The lowest energy per electron in the attractive Hubbard model on the zigzag ladder

Spin-½ electrons move on an infinite one-dimensional lattice. The bonds are of two types:
  α (first neighbours): j–(j+1), with t = 1
  β (second neighbours): j–(j+2), with t = 0.5
Each site has four bonds.

  H = −Σ_bonds t T_ij + Σ_sites U d_i,

with T_ij = Σ_σ (c†_iσ c_jσ + h.c.), n_i = n_i↑ + n_i↓ and d_i = n_i↑ n_i↓. Here U = −8. What is the least x = x_c for which H + xN ≥ 0 at every electron number N? Then −x_c is the infimum of the energy per electron.

Bounds are rounded outwards (lower ones down, upper ones up), and Lanczos's values of Δ up; a tiny safety margin can shift even round values. Percentages come from the printed bounds.

A lower bound on x_c. A pair of energy Δ shows that x_c ≥ −Δ/2. The one-electron band is ε = −2 cos k − cos 2k. Apply c†_i↑ c†_i↓, summed over the cells R with phase exp(ikR) at k = 0, to the empty lattice. Lanczos's recursion from this state has the diagonal elements −8, −2.4, −848/505, ≈−1.2674, ≈−1.3824 and squared couplings 10, 4.04, 53365/10201, ≈5.6093. Numbers marked ≈ are rounded from exact fractions, which the later steps use. Two vectors give Δ = −5.2 − √(7.84 + 10) ≤ −9.4237, and further ones −9.5152, −9.5236 and −9.5244.
A larger basis has every configuration, up to translation, that H reaches in a few steps from a pair within one site. With 49 of them, the lowest Δ is about −9.525 at k = 0, −9.342 at π/6, −8.908 at π/3, −8.485 at π/2, −8.267 at 2π/3, −8.234 at 5π/6 and −8.246 at π. At k = 0 the proved bounds are:
steps | configurations | x_c is at least
1 | 5 | 4.7168
2 | 9 | 4.7596
3 | 13 | 4.7621
4 | 17 | 4.7622
Going on to 49 configurations adds nothing at this precision.
One electron at k = 0 has energy at most −3.0000, so x_c ≥ 3, which is no better.

An upper bound. Spread the terms of one cell of H + xN over equivalent places in a cluster operator h, or in several (I, II, …). The whole is then a positive sum of symmetric copies of these, so if the empty state is lowest in each, it is an exact ground state. The table has the least x for which this was proved, with each type of term's total shared equally and with the shares optimized. In equal sharing, each of several clusters counts once for every symmetric copy that it has per cell.
row | sites | bonds | equal weights | optimized | excess over 4.7622 | seconds
(a) | 0 1; 0 2 | 1α; 1β | 6.473 | 5.606 | 18% | <0.1
(b) | 0 1 2 | 2α 1β | 5.213 | 5.213 | 9.5% | <0.1
(c) | 0 1 2 3 | 3α 2β | 5.138 | 5.001 | 5.0% | <0.1
(d) | 0 1 2 3 4 | 4α 3β | 5.101 | 4.879 | 2.5% | 0.1
(e) | 0 1 2 3 4 5 | 5α 4β | 5.063 | 4.825 | 1.3% | 0.4
(f) | 0 1 2 3 4 5 6 | 6α 5β | 5.030 | 4.794 | 0.67% | 1

Row (a), with sites numbered from 1 as listed, has bonds α 12 in I and β 12 in II. At x = 5.61, take
  h on I = −T_12 − 5.333(d_1 + d_2)/2 + 3.739(n_1 + n_2)/2.
  h on II = −0.5 T_12 − 2.667(d_1 + d_2)/2 + 1.871(n_1 + n_2)/2.
With 1, 2, … electrons the lowest levels are all positive: about 0.87, 0.002, 1.94, 2.15 on I; 0.44, 0.002, 0.97, 1.08 on II. So x_c ≤ 5.61. The table's 5.606 has a separate certificate, not shown, with less rounded coefficients.

Row (b) has bonds α 12 23, β 13. At x = 5.22, take
  h = −(T_12 + T_23)/2 − 0.5 T_13 − 5.333(d_1 + d_3)/2 − 2.667 d_2 + 3.48(n_1 + n_3)/2 + 1.74 n_2.
The levels are all positive: about 0.74, 0.005, 1.46, 1.14, 2.87, 2.44. So x_c ≤ 5.22. The table's 5.213 has a separate certificate.

Row (d) has bonds α 12 23 34 45, β 13 24 35. At x = 4.88, take
  h = −0.077(T_12 + T_45)/2 − 0.923(T_23 + T_34)/2 − 0.495(T_13 + T_35)/2 − 0.005 T_24 − 0.616(d_1 + d_5)/2 − 1.916(d_2 + d_4)/2 − 5.468 d_3 + 0.457(n_1 + n_5)/2 + 1.275(n_2 + n_4)/2 + 3.148 n_3.
The levels are all positive: about 0.15, 0.0005, 0.18, 0.13, 0.38, 0.32, 0.64, 0.57, 1.76, 1.76. So x_c ≤ 4.88. The table's 4.879 has a separate certificate.

Row (e) has bonds α 12 23 34 45 56, β 13 24 35 46. At x = 4.83, take
  h = −0.061(T_12 + T_56)/2 − 0.492(T_23 + T_45)/2 − 0.447 T_34 − 0.267(T_13 + T_46)/2 − 0.233(T_24 + T_35)/2 − 0.15(d_1 + d_6)/2 − 1.547(d_2 + d_5)/2 − 6.303(d_3 + d_4)/2 + 0.156(n_1 + n_6)/2 + 0.992(n_2 + n_5)/2 + 3.682(n_3 + n_4)/2.
The levels are all positive: about 0.05, 0.002, 0.06, 0.06, 0.16, 0.17, 0.34, 0.35, 0.82, 0.83, 1.64, 1.66. So x_c ≤ 4.83. The table's 4.825 has a separate certificate.

Row (f) is best, and equal weights reach only 5.03. Result: 4.7622 ≤ x_c ≤ 4.794. So no larger complex can lie more than 0.0318 per electron below the best of the trial states. The upper bound comes from row (f), by a separate certificate that is not shown.